Two-mode Dicke model of 50 + 1 qubits

Qubits with Pauli matrices X, Y, Z form groups of N = 50 and 1, and Σₛ sums over group s. They couple to two untruncated modes through q = a + a†, q′ = b + b† and yₛ = ΣₛXᵢ/√Nₛ. In units of a's quantum,
H = a†a + 4b†b + 0.125Σ₁Zᵢ + 0.75Σ₂Zᵢ + 0.3qy₁ + 0.5qy₂ − 0.25q′y₁ + 0.25q′y₂.
Enclose the ground energy E over all spin sectors, and ⟨q²⟩.

Bounds are rounded outwards (lower ones down, upper ones up), and product states' energies are rounded up. Gaps come from the printed numbers.

With |A|² = A†A, a†a = |a − a†|²/4 + q²/4 − 1/2, so the commuting coordinates x = (q, q′, y₁, y₂) have the potential xᵀKx/4, with K = [1, 0, 0.6, 1; 0, 4, −0.5, 0.5; 0.6, −0.5, 0, 0; 1, 0.5, 0, 0]. The qubits' splittings are Δ = 0.25, 1.5. If each group were an oscillator (Holstein–Primakoff), the squared frequencies would be the eigenvalues of diag(1, 4, 0.25, 1.5)(K + diag(0, 0, 0.25, 1.5)), so z⁴ − 19.3125z³ + 52.113125z² − 11.248125z − 2.18625 = 0 and z ≈ −0.122, 0.379, 2.93, 16.1. A negative root means that ⟨X⟩ = 0 is unstable at large N, so there is no estimate. A product state with ⟨X⟩ = 0.869, 0.944, and each mode in its best Gaussian state, gives E ≤ −9.1238. Ritz's method on 15872 permutation-symmetric states about it gives E ≤ −9.1502, a gain of C ≈ 0.0264.

From below, subtract |A|²/4 for one operator A on each mode and each qubit, as if the ground state were a Gaussian in x.
For a: A = (a − a†) + 0.9767q − 0.0005q′ + 0.6329y₁ + 0.6646y₂. Its commutator leaves (0.9767 − 1)/2 = −0.01165.
For b: A = 2(b − b†) − 0.0011q + 1.9996q′ − 0.246y₁ + 0.2189y₂. Its commutator leaves (3.9992 − 4)/2 = −0.0004.
For a qubit of group 1: A = −icY + 0.7103(X − y₁/√50) + (0.1162q − 0.0226q′ + 0.1125y₁ − 0.1183y₂)/√50. Its own X has the weight 0.7103 + (0.1125 − 0.7103)/50 = 0.698344, so c = 0.25/0.698344 ≈ 0.35799 makes the commutator supply 0.125Z. In the sum over the group, Σ(X − y/√N)² = N − y² and its cross terms cancel, so the group costs 50(c² + 0.7103²)/4 ≤ 7.9086.
For the single qubit: A = −icY + 0.1802q + 0.0297q′ − 0.1746y₁ + 2.0246y₂, with c = 1.5/2.0246. Adding 2.1455²(y₂² − 1)/4 = 0 makes its cost (c² + 2.1455²)/4 ≤ 1.2881.
Let W's rows be the linear forms in x that end each A. What is left of K is
K + diag(0, 0, 0.7103², 2.1455²) − WᵀW = [0.00008142, −0.00003791, −0.00003361, 0.00003951; −0.00003791, 0.00020674, −0.00005383, −0.00018434; −0.00003361, −0.00005383, 0.00030627, 0.00002797; 0.00003951, −0.00018434, 0.00002797, 0.00055983].
That is positive semidefinite, with the nonzero pivots 8.1e-5, 1.9e-4, 2.7e-4, 3.9e-4, so E ≥ −0.01165 − 0.0004 − 7.9086 − 1.2881 = −9.20875.

With more digits, and with parts of W left out:
restriction | lower bound | gap/C | time
no x in the modes' A (adiabatic) | −11.624 | 94 | 10 ms
W diagonal | −11.304 | 82 | 10 ms
no q or q′ in the qubits' A | −9.223 | 2.8 | 10 ms
no y in the modes' A | −9.750 | 23 | 10 ms
no restriction | −9.2048 | 2.1 | 10 ms

Re-optimized squares give H + 0.05q² ≥ −8.3235 and H − 0.01q² ≥ −9.4375. Subtracting E ≤ −9.1502 and dividing shows 16.534 ≤ ⟨q²⟩ ≤ 28.73 in the ground state, where a's vacuum has 1.

With one thing changed, and C taken afresh in each row:
change | product state's ⟨X⟩ | its energy | oscillator estimate | E | gap/C
mode–qubit couplings × 0.25 | 0, 0 | −7.000000 | −7.012792 | [−7.012737, −7.012713] | 0.0019
× 0.5 | 0, 0 | −7.00000 | −7.05816 | [−7.05689, −7.05635] | 0.0096
× 0.75 | 0.534, 0.724 | −7.140 | unstable | [−7.274, −7.228] | 0.52
× 1.5 | 0.975, 0.99 | −17.5036 | unstable | [−17.5425, −17.5110] | 4.3
× 2 | 0.992, 0.997 | −30.2094 | unstable | [−30.2322, −30.2124] | 6.6
each N × 4 | 0.869, 0.944 | −36.495 | unstable | [−36.575, −36.520] | 2.2
each N × 20 | 0.869, 0.944 | −182.477 | unstable | [−182.556, −182.502] | 2.2